Barta's bound for the XXZ model on a 14-site fragment of the simple cubic lattice

For 14 spins 1/2, H = Σ (SᵢˣSⱼˣ + SᵢʸSⱼʸ + 0.5 SᵢᶻSⱼᶻ) over 16 bonds: 1–3, 1–9, 2–3, 2–11, 3–4, 3–5, 4–6, 5–6, 5–7, 8–9, 8–11, 9–10, 9–12, 10–13, 12–13, 12–14. Bound the lowest energy E with total Sᶻ = 0, and the step from E to the lowest energy with Sᶻ = 1.

Bounds are rounded outwards (lower ones down, upper ones up) unless marked “about”, and the stars' minima are rounded down. Errors and the step's range come from the printed bounds.

Rotating the sublattice {1,2,4,5,8,10,12} by π about z (Marshall) makes every exchange element −1/2, so E ≥ min Hψ/ψ for any ψ > 0 on the 3432 configurations with 7 spins down. If a counts antiparallel bonds, ψ = 1 has Hψ/ψ = 2 − 0.75a. As a is at most 16 and averages 16×2×7×7/(14×13) = 112/13, −10 ≤ E ≤ −4.461.

Take ψ = tᵃ with t = 1.25. Exchanging an antiparallel bond's spins adds −½t^(the change in a) to the diagonal energy. The worst configuration at each a:
a | configurations | down spins of the worst | Hψ/ψ
16 | 2 | {1,2,4,5,8,10,12} | −2 − ½(6t⁻² + 2t⁻³ + 6t⁻⁴ + 2t⁻⁵) ≥ −5.989
14 | 24 | {1,2,6,7,8,10,12} | −1.5 − ½(4 + t⁻¹ + 4t⁻² + t⁻³ + 3t⁻⁴ + t⁻⁵) ≥ −6.215
13 | 36 | {1,4,5,7,10,11,12} | −1.25 − ½(2 + 2t⁻¹ + 7t⁻² + 2t⁻³) ≥ −5.802
12 | 180 | {3,4,5,9,10,11,12} | −1 − ½(8 + 2t⁻¹ + 2t⁻²) ≥ −6.440
11 | 272 | {4,5,7,9,10,11,12} | −0.75 − ½(t² + t + 5 + 2t⁻¹ + 2t⁻²) ≥ −6.097
10 | 556 | {2,4,6,7,8,9,12} | −0.5 − ½(3t² + 2t + 4 + t⁻²) ≥ −6.414
9 | 736 | {1,2,6…10} | −0.25 − ½(t⁵ + 2t² + 4 + t⁻¹ + t⁻²) ≥ −6.059
8 | 654 | {1,3,4,7,8,9,12} | −½(t⁴ + 3t² + 2t + 2) ≥ −5.815
7 | 544 | {1,3,4,7,8,9,10} | 0.25 − ½(t⁵ + 4t² + t + 1) ≥ −5.526
6 | 288 | {1,3,5,7,8,9,10} | 0.5 − ½(t⁵ + t³ + 4t²) ≥ −5.128
5 | 84 | {2…6,10,13} | 0.75 − ½(2t⁴ + t³ + 2t²) ≥ −4.231
4 | 44 | {1,2,3,4,8,9,11} | 1 − ½(t⁵ + t³ + 2t²) ≥ −3.065
3 | 8 | {2…6,8,11} | 1.25 − ½(2t⁴ + t²) ≥ −1.973
2 | 4 | {1…7} | 1.5 − ½(t⁴ + t²) ≥ −0.502
So E ≥ −6.440. Raising t worsens the row a = 10, and lowering it a = 12. Numerically, those values of a hold 22% and 28% of the true state's weight.

For comparison, a star of d bonds with Sᶻ = m has its lowest level at −Δ/4 − ½√((d+1)²/4 + (Δ² − 1)m²) if |m| ≤ (d − 1)/2, where Δ = 0.5 is the zz coupling. Its polarized states, at Δd/4, lie higher. H is the sum of the stars of 2 and 3 bonds around {1,2,4,5,8,10,12}, with the minima −0.125 − ½√(1.5² − 0.75×0.5²) and −0.125 − 4/4, so E ≥ −5×0.844 − 2×1.125 = −6.47.

The eigenvector certifies −5.63446 ≤ E ≤ −5.63445. Barta's and Rayleigh's bounds, each optimized, with parameters counted after symmetry and errors relative to that upper end:
  tᵃ (1 parameter): −6.433 (14%) and −5.347 (5.1%)
  a factor per bond (8 parameters): −6.033 (7.1%) and −5.482 (2.7%)
  + pairs at distance 2 (20 parameters, 0.2 s): −5.863 (4.1%) and −5.571 (1.1%)
  + all pairs (41 parameters, 0.5 s): −5.755 (2.1%) and −5.6293 (0.091%)
Rayleigh's best t is about 1.361, and at its unrounded value Barta's bound is about −7.1.

With 6 spins down, such functions give [−5.642, −5.438]. So by them alone the step lies between −5.642 + 5.6293 = −0.0127 and −5.438 + 5.755 = 0.317, which doesn't even show its sign. That sector's eigenvector certifies [−5.44987, −5.44986], and the two eigenvectors narrow the difference to [0.18458, 0.1846].